The order of the low levels of He₂H³⁺ (line with spacings R and 2R, R = 1.25 bohr)

Two electrons move in the continuum around fixed nuclei: He(1), H and He(2) lie on a line in that order, with spacings R and 2R, where R = 1.25. In atomic units Ĥ = h₁ + h₂ + 1/r₁₂, with h = −∇²/2 − 2/r_He(1) − 1/r_H − 2/r_He(2). Energies omit the nuclear repulsion, 2/1.25 + 2/2.5 + 4/3.75 ≈ 3.467. The point group is C∞v, of whose rotations about the z axis only multiples of 45° are used to sort the states. Levels are numbered 1¹Σ⁺, 2¹Σ⁺, … in each sector. How much of their order can be proved?

Bounds are rounded outwards (lower ones down, upper ones up). Gaps come from the printed numbers.

The states of h below −0.82 are counted by the eigenvalues above 1 of its Birman–Schwinger kernel. Expanding that in 1518 Sturmians, with a bound on the rest, shows that eigenvalue number 18 is at most 0.959, so there are only 17: 7×σ + 4×π + δ. Gaussian orbitals |i⟩ approximate those, and 5×σ + 3×π + δ more allow for correlation. Bounds on their residuals prove h ≥ Σ eᵢ|i⟩⟨i| − 0.82(1 − P), where P projects on all 30. These are the main ones used below, with their radius about the centre of charge, their mean inverse distance from each kind of centre (which shows where they sit) and their e:

orbital | √⟨r²⟩ | ⟨1/r_He(1)⟩ | ⟨1/r_H⟩ | ⟨1/r_He(2)⟩ | e
1σ | 1.75 | 1.90 | 0.97 | 0.29 | −3.408
2σ | 2.09 | 0.29 | 0.42 | 1.95 | −2.950
3σ | 1.56 | 0.86 | 1.14 | 0.50 | −2.126
1π | 2.20 | 0.56 | 0.60 | 0.35 | −1.599
4σ | 2.9 | 0.53 | 0.55 | 0.33 | −1.358

Without repulsion a configuration has its bare energy, the sum of its e. A state with an electron outside P is only known to lie above −3.408 − 0.82 = −4.228, a ceiling on every bound from these orbitals. Bazley's projection restores part of the repulsion: by Cauchy–Schwarz, 1/r₁₂ is at least the operator that is (Q r₁₂ Q)⁻¹ on a set Q of configurations and 0 elsewhere, so that replacement lowers every level. Here Q holds all 900 products, and the true Ĥ in the same space gives upper bounds (10 s). Each gap is relative to the level's distance below the one-electron ion at −3.407.

level | leading configuration (uncertified) | its bare energy | lower | upper | gap
1¹Σ⁺ | 1σ 2σ 94% | −3.408 − 2.950 = −6.358 | −6.072 | −6.068 | 0.15%
1³Σ⁺ | 1σ 2σ over 99% | −3.408 − 2.950 = −6.358 | −6.064 | −6.061 | 0.11%
2¹Σ⁺ | (1σ)² 88% | −3.408 − 3.408 = −6.816 | −5.794 | −5.724 | 3.0%
2³Σ⁺ | 1σ 3σ 96% | −3.408 − 2.126 = −5.534 | −4.985 | −4.973 | 0.77%
3¹Σ⁺ | (2σ)² 71% | −2.950 − 2.950 = −5.900 | −4.951 | −4.899 | 3.5%
4¹Σ⁺ | 1σ 3σ 82% | −3.408 − 2.126 = −5.534 | −4.804 | −4.754 | 3.7%
3³Σ⁺ | 2σ 3σ 98% | −2.950 − 2.126 = −5.076 | −4.678 | −4.670 | 0.63%
1³Π | 1σ 1π 81% | −3.408 − 1.599 = −5.007 | −4.569 | −4.562 | 0.61%
5¹Σ⁺ | 2σ 3σ 69% | −2.950 − 2.126 = −5.076 | −4.562 | −4.514 | 4.3%
1¹Π | 1σ 1π 70% | −3.408 − 1.599 = −5.007 | −4.547 | −4.539 | 0.71%
4³Σ⁺ | 1σ 4σ 50% | −3.408 − 1.358 = −4.766 | −4.380 | −4.370 | 1.0%

The same calculation puts every other level at −4.368 or above, so exactly 5·1 + 1·2 + 4·3 + 1·6 = 25 states lie lower, counting each level's spin and spatial degeneracy. The proved order is 1¹Σ⁺ < 1³Σ⁺ < 2¹Σ⁺ < 2³Σ⁺ < 3¹Σ⁺ < 4¹Σ⁺ < 3³Σ⁺ < {1³Π, 5¹Σ⁺, 1¹Π} < 4³Σ⁺, with chains of overlapping enclosures in braces. Within braces, 1³Π lies below 1¹Π. Repulsion puts 1³Σ⁺ below 2¹Σ⁺, although 1σ 2σ starts 0.458 above (1σ)².

Separate Temple–Lehmann bounds with correlated Gaussians narrow 1¹Σ⁺ to [−6.0686060, −6.0685112], 1³Σ⁺ to [−6.0620919, −6.0620792] and 1³Π to [−4.564381, −4.563426]. That sharpens the order to 1¹Σ⁺ < 1³Σ⁺ < 2¹Σ⁺ < 2³Σ⁺ < 3¹Σ⁺ < 4¹Σ⁺ < 3³Σ⁺ < 1³Π < {5¹Σ⁺, 1¹Π} < 4³Σ⁺.

Where one configuration makes up at least half of both a triplet and a singlet of the same symmetry, the best of these enclosures test Hund's rule. The means are those of the pure configuration in each spin:

configuration | levels | ⟨r₁₂⟩ | ⟨1/r₁₂⟩ | singlet − triplet | lower level
1σ 2σ | 1³Σ⁺, 1¹Σ⁺ | 3.54, 3.49 | 0.299, 0.319 | [−0.0065268, −0.0064193] | singlet
1σ 3σ | 2³Σ⁺, 4¹Σ⁺ | 2.01, 1.68 | 0.589, 0.879 | [0.169, 0.231] | triplet
2σ 3σ | 3³Σ⁺, 5¹Σ⁺ | 2.78, 2.59 | 0.416, 0.521 | [0.108, 0.164] | triplet
1σ 1π | 1³Π, 1¹Π | 2.34, 2.19 | 0.511, 0.603 | [0.016426, 0.025381] | triplet